The 2sσ level of MgH¹²⁺ at R = 1.5 bohr

An electron in ℝ³ has H = −½Δ − 12/r_A − 1/r_B in atomic units, with A and B fixed 1.5 apart. In ξ = (r_A+r_B)/1.5 and η = (r_B−r_A)/1.5, 2sσ has axial angular momentum m = 0, one node in ξ and no node in η. We enclose the 2sσ eigenvalue E.

Bounds are rounded outwards (lower ones down, upper ones up). Gaps and percentages come from the printed numbers, unless stated otherwise.

At R = 0 the level is the 2s state of charge 13, at −169/8. At large R, 2sσ becomes A's n = 2 parabolic state with n₁ = 1, n₂ = 0, at −18. The multipole series −18 − 1/R + 1/(4R²) − 1/(24R³) estimates −18.56790, without proof.

With E = −(8/9)p², 2r_Ar_B(H−E) splits into
X = −∂(ξ²−1)∂ + p²(ξ²−1) − 19.5ξ on ξ > 1 and Y = −∂(1−η²)∂ + p²(1−η²) − 16.5η on |η| < 1.
Let α be X's second eigenvalue, and β Y's lowest. Both grow with p, and they cancel at the p of 2sσ. So any p and λ with α ≥ λ ≥ −β prove E ≥ −(8/9)p², and the reverse inequalities prove the reverse.

For a lower bound take p = 4.62 and λ = 6.9, and put ν = 19.5/2p = 325/154 and x = 9.24(ξ−1). Expand in Laguerre functions, f = e^(−x/2) Σ cₖLₖ(x). X is the diagonal 18.48(k+1/2) − ν(ν−1) − 19.5, plus D†D with D = x d/dx + x/2 − 171/154. D†D is a sum of squares that link neighbouring k. Dropping the squares that reach k ≥ 3 can only lower X − 6.9. It leaves a diagonal tail ≥ 35.9 and this form, exact in the proof and rounded here:
−19.50c₀² − 1.023c₁² + 17.46c₂² + (1.110c₀ + c₁)² + (0.1104c₁ + 2c₂)².
Gaussian elimination, here and below on the exact form, gives the pivots −18.3 (c₀), 0.0563 (c₁), 20.6 (c₂). Each negative one counts an eigenvalue under λ, and with one negative pivot, α ≥ 6.9.

On series Σ (2l+1)uₗPₗ(η) of Legendre polynomials, Y + 6.9 has the form Σ [(2l+1)(l²+l−9.6)uₗ² + 16.5(l+1)(uₗ−uₗ₊₁)² + 21.3444(l+1)(l+2)(uₗ−uₗ₊₂)²/(2l+3)]. Dropping the squares that reach l ≥ 6 leaves a tail ≥ 32.4 and this symmetric 6×6 band matrix:
l | diagonal | to l+1 | to l+2 | pivot
0 | 21.13 | −16.5 | −14.23 | 21.1
1 | 52.31 | −33 | −25.61 | 39.4
2 | 115.3 | −49.5 | −36.59 | 56.4
3 | 205.3 | −66 | −47.43 | 80.4
4 | 278.7 | −82.5 | – | 85.5
5 | 354.3 | – | – | 58.2
With no negative pivot, β ≥ −6.9 and E ≥ −(8/9)(4.62)² ≥ −18.98.

For an upper bound keep every square, but set the coefficients with k ≥ 3 or l ≥ 6 to zero, which can only raise α and β. At p = 4.55, λ = 6.5 and ν = 15/7, X − 6.5 gives
−19.35c₀² − 1.149c₁² + 17.05c₂² + (1.143c₀ + c₁)² + (0.1429c₁ + 2c₂)² + (−0.8571c₂)²,
with pivots −18.0 (c₀), −0.0562 (c₁), 23.2 (c₂), so α < 6.5. Y + 6.5 gives Σ [(2l+1)(l²+l−10)uₗ² + 16.5(l+1)(uₗ−uₗ₊₁)² + 20.7025(l+1)(l+2)(uₗ−uₗ₊₂)²/(2l+3)], which is about −17 at (u₀, u₁, u₂, u₃, u₄, u₅) = (15, 12, 8, 4, 2, 1). So β < −6.5 and E < −18.40.

Keeping N Laguerre and L Legendre terms, and tuning p, gives these bounds on E. The spreads are the distances between the two bounds on α, and on β, at the true p.
N | L | α spread | β spread | lower | upper | gap/(−E) | time
0 | 0 | – | – | −33.7 | none | – | 5 ms
3 | 2 | 0.0001 | 17 | −29.6 | −12.9 | 90% | 6 ms
3 | 4 | 0.0001 | 4 | −22.6 | −17.7 | 26% | 7 ms
3 | 6 | 0.0001 | 0.3 | −18.85 | −18.53 | 1.7% | 6 ms
3 | 8 | 0.0001 | 0.006 | −18.5728 | −18.5670 | 0.031% | 7 ms
3 | 10 | 0.0001 | 4×10⁻⁵ | −18.56771 | −18.56756 | 0.00081% | 8 ms
4 | 12 | 2×10⁻⁶ | 1×10⁻⁷ | −18.5675898 | −18.5675881 | 9.2×10⁻⁶% | 7 ms
The first row, with no squares, solves 6p + 9.75/p − 95.0625/p² = 36. With long cuts but one whole group of squares omitted, the bound is −24.3 without p²(1−η²) (31% too low), −20.3 without 16.5(1−η) (9.3% too low) and −19.55 without D†D (5.3% too low). The estimate −18.56790 was 0.0017% too low.

Uncertified, the eigenfunctions of X and Y for 2sσ have ⟨ξ⟩ = 1.319, ⟨ξ²⟩ = 1.804, ⟨η⟩ = 0.900 and ⟨η²⟩ = 0.820. So ⟨1/r_A⟩ = (4/3)(1.319 + 0.900)/(1.804 − 0.820) = 3.01, ⟨1/r_B⟩ = (4/3)(1.319 − 0.900)/(1.804 − 0.820) = 0.568. Their unrounded values give ⟨−½Δ⟩ = 18.1 and, by the virial theorem, dE/dR = 0.32.

Changing B's charge at R = 1.5, cuts that reach a gap of 0.01% before rounding give:
Z_B | p | N | L | E
0 | 4.5 | 2 | 9 | [−18.001, −17.999]
0.25 | 4.5 | 2 | 9 | [−18.144, −18.141]
0.5 | 4.5 | 3 | 9 | [−18.285, −18.283]
0.75 | 4.6 | 3 | 9 | [−18.427, −18.425]
1 | 4.6 | 3 | 9 | [−18.569, −18.567]
1.25 | 4.6 | 3 | 9 | [−18.711, −18.709]
1.5 | 4.6 | 3 | 9 | [−18.853, −18.851]